A Landau-level droplet of twelve bosons at L = 35 with contact repulsion: bounds from smaller clusters

Twelve bosons in the plane are restricted to one Landau level, with orbitals of angular momentum 0, 1, 2, … and total angular momentum L = 35, which leaves 10,489 states. A pair of relative angular momentum m (even) has the energy V_m = 1 at m = 0 and 0 beyond. Bound the least interaction energy E.

Bounds are rounded outwards (lower ones down, upper ones up), the certificate's constant down, and the first term of each S(x) up. Gaps come from the printed numbers.

The energy is Σ V_m n_m, where n_m ≥ 0 is the mean number of pairs with that m, so conditions on the n_m bound it from below. The m of the 66 pairs sum to 12/2 times the part of L that isn't in the centre of mass, so Σ m n_m ≤ 12·35/2 = 210, a mean m ≤ 35/11. That allows n₂ = 66, so it gives only E ≥ 0.

The guiding-centre structure factor at wave number √x is a mean square. Averaged over directions, that says S(x) = 6 exp(x/2) + Σ n_m L_m(x) ≥ 0, with Laguerre's L_m. With the first term rounded up, that optimum has S(1.5) ≈ 12.71 + 66·(−0.875) ≈ −45.0. Imposing it at 19 points up to x = 5 gives 9.71, at n₀ ≈ 9.71, n₂ ≈ 37.05, n₆ ≈ 9.00 and n₈ ≈ 10.24 (rounded afterwards). The rounded certificate is V_m ≥ 0.5117 − 0.0884 m + 0.471 L_m(1.2) + 0.0168 L_m(2.5) for m = 0, 2, …, 34, so E ≥ 66·0.5117 − 0.0884·210 − 0.471·10.94 − 0.0168·20.95 ≥ 9.70. The unrounded certificate, which isn't printed, proves the stronger 9.71.

Clusters give another bound. Let e_k(M) be the least energy of k particles with angular momentum M. Any k of the twelve have the same energy per pair as the whole, and a mean internal M ≤ 35(k − 1)/11, so the lower convex hull of e_k over all M ≤ 35 bounds that energy. Only M near the mean are listed, but the hull also takes in the others, bounded by diagonalization or by the hull for k − 1.
k = 3, mean M ≤ 70/11: the bound on e₃(6) is already 0, so there is no gain.
k = 4, mean M ≤ 105/11: for M = 5 to 14, e₄ ≥ 1.9999, 1.3818, 1.3749, 0.6635, 0.6635, 0.6635, 0.6635, 0, 0, 0. The hull rests on M = 8 and 12, so E ≥ (66/6)·[(27/44)·0.6635 + (17/44)·0] ≥ 4.47.
k = 5, mean M ≤ 140/11: for M = 8 to 17, e₅ ≥ 2.3764, 2.2579, 1.8005, 1.8005, 1.2296, 1.2296, 1.2296, 0.6294, 0.6294, 0.6294. The hull rests on M = 12 and 15, so E ≥ (66/10)·[(25/33)·1.2296 + (8/33)·0.6294] ≥ 7.15.
k = 6, mean M ≤ 175/11: for M = 11 to 20, e₆ ≥ 3.8344, 3.1281, 3.1281, 2.6938, 2.1429, 2.1429, 2.1429, 1.7095, 1.7095, 1.1409. The hull rests on M = 15 and 20, so E ≥ (66/15)·[(9/11)·2.1429 + (2/11)·1.1409] ≥ 8.62.

From above, the best single configuration, in the orbitals 0⁵ 5⁷ (exponents are occupations), has n₀, n₂, …, n₁₄ ≈ 17.36, 24.75, 13.40, 2.46, 2.87, 5.17, 0, 0 and, from all its unrounded n_m, E ≤ 17.36. Diagonalization gives 12.79, 29.34, 6.46, 9.84, 5.52, 1.28, 0.66, 0.11 and E ≤ 12.79.
bound | largest matrix | E ≥ | gap/12.79 | time
pairs | 1 | 0.00 | 100% | –
pairs and S(x) | 1 | 9.71 | 24% | 10 ms
k = 3 | 16 | 0.00 | 100% | 10 ms
k = 4 | 47 | 4.47 | 65% | 10 ms
k = 5 | 141 | 7.15 | 44% | 20 ms
k = 6 | 612 | 8.62 | 33% | 0.2 s

For L = 32 to 37, the best of these methods, rerun at each L, put E in [11.35, 14.07], [10.80, 13.83], [10.25, 13.41], [9.71, 12.79], [9.18, 12.26], [8.82, 12.26].